Relaxation rate of a facilitated spin chain with a softened constraint

In equilibrium the sites of an infinite chain independently hold 0 or 1, with probabilities 1/2 and 1/2. Site i is redrawn at rate 1 if at least one of the sets {i − 2, i + 2} and {i − 1, i + 1} holds only 1's, and at rate 1/10 otherwise. Bound the generator's gap Δ.

All bounds are rounded outwards (lower ones down, upper ones up). The percentage width comes from the printed bounds, as does the percentage after “at least”, which is rounded down.

Minus the generator is H = Σhᵢ, where hᵢ = g(1 − average over site i), and the rate g depends on the context, which is written with a dot for that site. Comparison with independent sites gives Δ ≥ 1/10.

On 2 free sites (in parentheses) between fixed ones, the nonzero blocks of H are
00(00,01,10,11)00 (and 3 more with this spectrum): [[2,−1,−1,0], [−1,2,0,−1], [−1,0,2,−1], [0,−1,−1,2]]/20, eigenvalues 0, 1/10 (×2), 1/5
00(00,01,10,11)10 (and 3 more with this spectrum): [[2,−1,−1,0], [−1,2,0,−1], [−1,0,11,−10], [0,−1,−10,11]]/20, characteristic polynomial x(10x − 1)(200x² − 240x + 31), eigenvalues 0, 1/10, (12 − √82)/20, (12 + √82)/20
01(00,01,10,11)01 (and 5 more with this spectrum): [[11,−10,−1,0], [−10,20,0,−10], [−1,0,11,−10], [0,−10,−10,20]]/20, characteristic polynomial x(x − 1)(20x² − 42x + 13), eigenvalues 0, (21 − √181)/20, 1, (21 + √181)/20
01(00,01,10,11)10: [[2,−1,−1,0], [−1,11,0,−10], [−1,0,11,−10], [0,−10,−10,20]]/20, characteristic polynomial x(20x − 11)(20x² − 33x + 4), eigenvalues 0, (33 − √769)/40, 11/20, (33 + √769)/40
11(00,01,10,11)11: [[2,−1,−1,0], [−1,2,0,−1], [−1,0,2,−1], [0,−1,−1,2]]/2, eigenvalues 0, 1 (×2), 2

On 3 free sites, the slowest blocks of H are
00(000,001,010,011,100,101,110,111)00: [[3,−1,−1,0,−1,0,0,0], [−1,3,0,−1,0,−1,0,0], [−1,0,3,−1,0,0,−1,0], [0,−1,−1,3,0,0,0,−1], [−1,0,0,0,3,−1,−1,0], [0,−1,0,0,−1,12,0,−10], [0,0,−1,0,−1,0,3,−1], [0,0,0,−1,0,−10,−1,12]]/20, characteristic polynomial x(10x − 1)²(5x − 1)²(400x³ − 600x² + 188x − 15), eigenvalues 0, 1/10 (×2), 0.127, 1/5 (×2), 0.268, …
00(000,001,010,011,100,101,110,111)01 (and 1 more with this spectrum): [[3,−1,−1,0,−1,0,0,0], [−1,3,0,−1,0,−1,0,0], [−1,0,3,−1,0,0,−1,0], [0,−1,−1,3,0,0,0,−1], [−1,0,0,0,12,−10,−1,0], [0,−1,0,0,−10,21,0,−10], [0,0,−1,0,−1,0,12,−10], [0,0,0,−1,0,−10,−10,21]]/20, characteristic polynomial x(10x − 1)(200x² − 240x + 31)(16000x⁴ − 41600x³ + 26720x² − 6064x + 435), eigenvalues 0, 1/10, 0.142, (12 − √82)/20, 0.247, …

Upper bounds. A test function Σₓe^(ikx)uₓ gives Δ ≤ f/S, its Dirichlet form over its variance, per site. Below, [w] is 1 where the string w occurs and 0 elsewhere. For u = [0000] at k = 0, f sums probability × rate × |change|² over one direction of each move that contributes: 000(1→0)000 1/128 × 1/20 × 16; 000(1→0)001 1/128 × 1/20 × 9; 000(1→0)01 1/64 × 1/20 × 4; 000(1→0)1 1/32 × 1/20 × 1; 100(1→0)000 1/128 × 1/20 × 9; 100(1→0)001 1/128 × 1/20 × 4; 100(1→0)01 1/64 × 1/20 × 1; 10(1→0)000 1/64 × 1/20 × 4; 10(1→0)001 1/64 × 1/20 × 1; 1(1→0)000 1/32 × 1/20 × 1. S is the Fourier sum of the covariances at all distances. The best few distinct bounds from each length of string, with k the best multiple of π/2 or π/3 for each u:
u | mean | covariance at distance 0, 1, … | k | S | f | Δ ≤
[0] | 1/2 | 1/4 | 0 | 1/4 | 79/640 | 79/160
[00] | 1/4 | 3/16, 1/16 | 0 | 5/16 | 39/320 | 39/100
[01] | 1/4 | 3/16, −1/16 | π | 5/16 | 21/128 | 21/40
[000] | 1/8 | 7/64, 3/64, 1/64 | 0 | 15/64 | 31/640 | 31/150
[001] | 1/8 | 7/64, −1/64, −1/64 | π/2 | 9/64 | 41/640 | 41/90
[0000] | 1/16 | 15/256, 7/256, 3/256, 1/256 | 0 | 37/256 | 33/1280 | 33/185
[00000] | 1/32 | 31/1024, 15/1024, 7/1024, 3/1024, … | 0 | 83/1024 | 89/5120 | 89/415
[000001] | 1/64 | 63/4096, −1/4096, −1/4096, −1/4096, … | 0 | 53/4096 | 13/4096 | 13/53
Optimizing u on 2, 3, 7, 9 sites (2, 4, 64, 256 parameters, 0.6 s) gives Δ ≤ 0.374, 0.186, 0.15910, 0.15902 at k = 0.

Lower bounds. Let εₘ be the least nonzero level of m consecutive terms with the worst fixed boundary. Terms more than 2 apart commute, so their products are ≥ 0, and ‖h‖ ≤ 1. Squaring the block and adding its translates, as Knabe did, then gives Δ ≥ (mεₘ − 2²)/(m − 2), which no length below makes positive. More flexibly, a semidefinite program makes Σᵢⱼhᵢhⱼ/(m − |i − j|) − γΣhᵢ/m + Y⊗1 − 1⊗Y ≥ 0 on the block, where Y acts on the excited states of m − 1 terms, within each class of strings that they connect. Over all translates Y cancels and only distant products are missing, so H² ≥ γH and Δ ≥ γ.
m | largest matrix | εₘ ≥ | that boundary | unknowns in Y | γ | seconds
3 | 8 | 1/10 | 00…00 | 96 | 0.0746 | 0.1
4 | 16 | 1/10 | 00…00 | 448 | 0.1510 | 0.2
5 | 32 | 1/10 | 00…00 | 1920 | 0.1577 | 2
6 | 64 | 1/10 | 00…00 | 7936 | 0.15846 | 82
7 | 128 | 0.099999 | 00…00 | – | not run | 0.1
8 | 256 | 0.099999 | 00…00 | – | not run | 0.6

What mattered at m = 5. Each version of that inequality is limited by a worst block state (uncertified), whose products at distance 0, 1, … add up to about the best γ, in units of its energy. With Y = 0 it has 50, ≈0, ≈0, ≈0, 50% of its energy on successive terms (averaged over degenerate states), whereas Y forces equal shares.
version | % of its energy in the leading contexts | products by distance | γ
Y = 0 | 00·00: 25.0, 00·01: 12.5, 00·10: 12.5, 00·11: 12.5, the rest: 37.5 | 0.1000, ≈0, ≈0, ≈0, ≈0 | 0.0999
no products beyond distance 2 | 00·00: 18, 00·01: 15, 10·00: 15, 00·10: 6, the rest: 46 | 0.285, −0.080, −0.081 | 0.124
full | 00·00: 36, 00·01: 17, 10·00: 17, 00·10: 6, the rest: 24 | 0.171, −0.016, −0.013, 0.012, 0.003 | 0.1577

So 0.15846 ≤ Δ ≤ 0.15902, a width of 0.35% of the upper bound. The level ε₈ ≤ 0.100001, with 50, ≈0, ≈0, ≈0, ≈0, ≈0, ≈0, 50% of its energy on successive terms (averaged over its degenerate states), lies at least 36% below Δ: the ends put it inside the bulk gap.